Two strictly correlated electrons in a dot of 14 squares

In the continuous plane, the density ρ is constant on unit squares, listed with their lowest corners: A (1,0) 0.2, B (2,0) 0.15, C (3,0) 0.05, D (0,1) 0.2, E (1,1) 0.15, F (2,1) 0.05, G (3,1) 0.1, H (1,2) 0.05, J (2,2) 0.1, K (3,2) 0.2, L (0,3) 0.1, M (2,3) 0.2, P (3,3) 0.2, Q (2,4) 0.25. Pairs at distance d repel with w = 1/d. V is the least mean repulsion of any plan, a joint distribution of the 2 positions with density ρ.

Bounds on V are rounded outwards (lower ones down, upper ones up). Gaps come from the printed numbers.

With ∫rρ = (4.55, 4.7) and ∫r²ρ ≈ 27.333, the mean d² of a pair is at most 2(27.333 − 42.793/2) ≈ 11.87, which would need a fixed centre of mass. As w is falling and convex in d², V ≥ 0.290.

A plan on cell centres becomes a continuous one, with the same distances, when all particles slide together across their cells. This one gives V ≤ 0.330:
probability | cells | d² | repulsion, rounded
0.05 | AJ | 5 | 0.447
0.15 | AM | 10 | 0.316
0.05 | BM | 9 | 0.333
0.1 | BQ | 16 | 0.250
0.05 | CH | 8 | 0.354
0.15 | DK | 10 | 0.316
0.05 | DP | 13 | 0.277
0.15 | EP | 8 | 0.354
0.05 | FQ | 9 | 0.333
0.1 | GQ | 10 | 0.316
0.05 | JL | 5 | 0.447
0.05 | KL | 10 | 0.316

For a lower bound, take any plan and round each coordinate up or down at random, independently and without bias, to a mesh of spacing h. That adds a variance of h²/6 on average, so if w″ ≤ κ the repulsion rises by at most κh²/6 for each pair and axis, or κh²/3 in all. Lowering 1/d to (3c² − d²)/(2c³) for d < c makes κ = 2/c³. Whatever the plan, each cell's weight goes equally to its corners, giving node occupations m. So for any potential u on the nodes, the rounded plan costs at least the mesh bound, Σmu + min(repulsion − Σu), minimized over all their configurations. For h = 1 and c = 3.2, with an optimal u rounded:
y = 0, x = 1, 2, 3, 4: m = 0.05, 0.0875, 0.05, 0.0125; u = 0.015, 0.05, 0.042, 0.003
y = 1, x = 0, 1, 2, 3, 4: m = 0.05, 0.1375, 0.1375, 0.0875, 0.0375; u = 0.015, 0.085, 0.123, 0.116, 0.052
y = 2, x = 0, 1, 2, 3, 4: m = 0.05, 0.1, 0.0875, 0.1125, 0.075; u = 0.046, 0.126, 0.176, 0.164, 0.091
y = 3, x = 0, 1, 2, 3, 4: m = 0.025, 0.0375, 0.0875, 0.175, 0.1; u = 0.039, 0.112, 0.161, 0.149, 0.077
y = 4, x = 0, 1, 2, 3, 4: m = 0.025, 0.025, 0.1125, 0.1625, 0.05; u = 0, 0.048, 0.087, 0.08, 0.038
y = 5, x = 2, 3: m = 0.0625, 0.0625; u = 0.014, 0.006
Rounded down, Σmu is 0.1844 and the minimum is 0.1123, with particles at (1, 1) and (3, 4).

Finer meshes, with upper bounds from sliding plans across cells of side h (the best of which stands for V in gap/V), give
h | nodes | c | mesh bound | κh²/3, rounded up | V ≥ | V ≤ | gap/V | time
1 | 26 | 3.2 | 0.296 | 0.021 | 0.275 | 0.330 | 18% | 0.02 s
1/2 | 79 | 3.1 | 0.3034 | 0.0056 | 0.2978 | 0.3143 | 5.3% | 0.03 s
1/3 | 160 | 3 | 0.3058 | 0.0028 | 0.3030 | 0.3119 | 2.9% | 0.07 s
1/4 | 269 | 2.9 | 0.3073 | 0.0018 | 0.3055 | 0.3114 | 1.9% | 0.1 s
1/6 | 571 | 2.8 | 0.30855 | 0.00085 | 0.30770 | 0.31071 | 0.97% | 0.6 s
1/8 | 985 | 2.8 | 0.30867 | 0.00048 | 0.30819 | 0.31052 | 0.75% | 2 s

Averages over the finest plan (uncertified):
one electron in | its partner's position | distance
A, around (1.5, 0.5) | (2.9, 3.5) | 3.3
B, around (2.5, 0.5) | (2.4, 3.8) | 3.4
C, around (3.5, 0.5) | (2.1, 3.1) | 3.0
D, around (0.5, 1.5) | (3.4, 2.7) | 3.2
E, around (1.5, 1.5) | (3.4, 3.9) | 3.2
F, around (2.5, 1.5) | (2.4, 4.7) | 3.3
G, around (3.5, 1.5) | (1.3, 3.7) | 3.2
H, around (1.5, 2.5) | (3.9, 2.1) | 2.8
J, around (2.5, 2.5) | (1.8, 2.0) | 2.9
K, around (3.5, 2.5) | (0.5, 2.0) | 3.2
L, around (0.5, 3.5) | (3.4, 1.9) | 3.3
M, around (2.5, 3.5) | (2.2, 0.4) | 3.3
P, around (3.5, 3.5) | (1.2, 1.3) | 3.2
Q, around (2.5, 4.5) | (2.4, 1.3) | 3.3